Building the Kantorovich potential of five atoms on 9 sites of a triangular lattice

A finite lattice model has five atoms, at most one per site. Along two unit vectors at 60°, the sites are A (0,0), B (1,0), C (2,0), D (0,1), E (1,1), F (2,1), G (0,2), H (1,2), J (0,3):

  A B C
   D E F
    G H
     J

The soft-core pair energy 200/(1 + r⁶/27) is rounded to w = 193, 100, 59, 15, 7 at squared distances r² = 1, 3, 4, 7, 9. The mean occupations are ρ = A 0.6, B 0.55, C 0.75, D 0.35, E 0.45, F 0.7, G 0.35, H 0.6, J 0.65. A plan is a mixture of configurations (lists of occupied sites) with these means, and V is the least mean repulsion of any plan. No quantum state with these occupations has less.

The pair energies are
    B   C   D   E   F   G   H   J
A 193  59 193 100  15  59  15   7
B     193 193 193 100 100  59  15
C         100 193 193  59 100  15
D             193  59 193 100  59
E                 193 193 193 100
F                     100 193  59
G                         193 193
H                             193

Given any potential u on the sites, call a configuration's repulsion minus its sum of u its net energy. If c is the lowest of the 126 net energies, averaging gives V ≥ c + Σ u_i ρ_i. Start from the Hartree potential Σ_{j≠i} w_ij ρ_j, rounded: u = A 308, B 565, C 489, D 591, E 762, F 505, G 600, H 566, J 314. The lowest is BDEFJ, with c = 1164 − 565 − 591 − 762 − 505 − 314 = −1573, so V ≥ −1573 + 2519.25 = 946.25.

If every lowest configuration has at most k atoms in a set S, but ρ(S) > k, raising u on S by δ gains δ(ρ(S) − k), until a fuller configuration ties. Each step scans many sets for an S with a large gain. It lists the configurations that are lowest, then one that ties with them soonest and its present net energy.
1. S = ABCFHJ has ρ = 3.85 but gets 3 from BDEFJ. ABFGH has 4 there, at 1027 − 308 − 565 − 505 − 600 − 566 = −1517, so δ = 56. Now u = (364, 621, 545, 591, 762, 561, 600, 622, 370), c = −1741, V ≥ 993.85.
2. S = ACFJ has ρ = 2.7 but gets 2 from ABFGH, BDEFJ. ACFGJ has 4 there, at 759 − 364 − 545 − 561 − 600 − 370 = −1681, so δ = 60/2 = 30. Now u = (394, 621, 575, 591, 762, 591, 600, 622, 400), c = −1801, V ≥ 1014.85.
3. S = ABCEHJ has ρ = 3.6 but gets 3 from ABFGH, ACFGJ, BDEFJ. ABEFJ has 4 there, at 975 − 394 − 621 − 762 − 591 − 400 = −1793, so δ = 8. Now u = (402, 629, 583, 591, 770, 591, 600, 630, 408), c = −1825, V ≥ 1019.65.
4. S = BCEFH has ρ = 3.05 but gets at most 3 from ABEFJ, ABFGH, ACFGJ, BDEFJ. ABEFH has 4 there, at 1254 − 402 − 629 − 770 − 591 − 630 = −1768, so δ = 57. Now u = (402, 686, 640, 591, 827, 648, 600, 687, 408), c = −1996, V ≥ 1022.5.
5. S = ACDFHJ has ρ = 3.65 but gets 3 from ABEFH, ABEFJ, ABFGH, BDEFJ. ACEFJ has 4 there, at 934 − 402 − 640 − 827 − 648 − 408 = −1991, so δ = 5. Now u = (407, 686, 645, 596, 827, 653, 600, 692, 413), c = −2011, V ≥ 1025.75.
6. S = ABCD has ρ = 2.25 but gets 2 from ABEFH, ABEFJ, ABFGH, ACEFJ, ACFGH, BDEFJ. BCDFJ has 3 there, at 986 − 686 − 645 − 596 − 653 − 413 = −2007, so δ = 4. Now u = (411, 690, 649, 600, 827, 653, 600, 692, 413), c = −2019, V ≥ 1026.75.
7. S = ABCDEGHJ has ρ = 4.3 but gets 4 from ABEFH, ABEFJ, ABFGH, ACEFJ, ACFGH, BCDFJ, BDEFJ. ACEHJ has 5 there, at 975 − 411 − 649 − 827 − 692 − 413 = −2017, so δ = 2. Now u = (413, 692, 651, 602, 829, 653, 602, 694, 415), c = −2027, V ≥ 1027.35.
8. S = ABCDEG has ρ = 3.05 but gets 3 from ABEFH, ABEFJ, ABFGH, ACEFJ, ACEHJ, ACFGH, BCDFJ, BCDHJ, BCEHJ, BDEFJ. ACEGH has 4 there, at 1164 − 413 − 651 − 829 − 602 − 694 = −2025, so δ = 2. Now u = (415, 694, 653, 604, 831, 653, 604, 694, 415), c = −2033, V ≥ 1027.45.

The lowest configurations can now be mixed into ρ, and such a plan attains the bound:
probability | configuration | repulsion | sum of u
0.3 | ACFGH | 59 + 15 + 59 + 15 + 193 + 59 + 100 + 100 + 193 + 193 = 986 | 3019
0.15 | ABEFJ | 193 + 100 + 15 + 7 + 193 + 100 + 15 + 193 + 100 + 59 = 975 | 3008
0.15 | BCDFJ | 193 + 193 + 100 + 15 + 100 + 193 + 15 + 59 + 59 + 59 = 986 | 3019
0.1 | ACEHJ | 59 + 100 + 15 + 7 + 193 + 100 + 15 + 193 + 100 + 193 = 975 | 3008
0.1 | BCDHJ | 193 + 193 + 59 + 15 + 100 + 100 + 15 + 100 + 59 + 193 = 1027 | 3060
0.1 | BDEFJ | 193 + 193 + 100 + 15 + 193 + 59 + 59 + 193 + 100 + 59 = 1164 | 3197
0.05 | ACEGH | 59 + 100 + 59 + 15 + 193 + 59 + 100 + 193 + 193 + 193 = 1164 | 3197
0.05 | BCEHJ | 193 + 193 + 59 + 15 + 193 + 100 + 15 + 193 + 100 + 193 = 1254 | 3287
Hence V = 0.3·986 + 0.15·975 + 0.15·986 + 0.1·975 + 0.1·1027 + 0.1·1164 + 0.05·1164 + 0.05·1254 = 1027.45, which is 232.35 below the mean field, Σ_{i<j} w_ij ρ_i ρ_j = 1259.8. Relative to that 232.35, the gap was 35% initially, 5.4% after step 2, 2.1% after step 4, 0.30% after step 6 and 0.043% after step 7.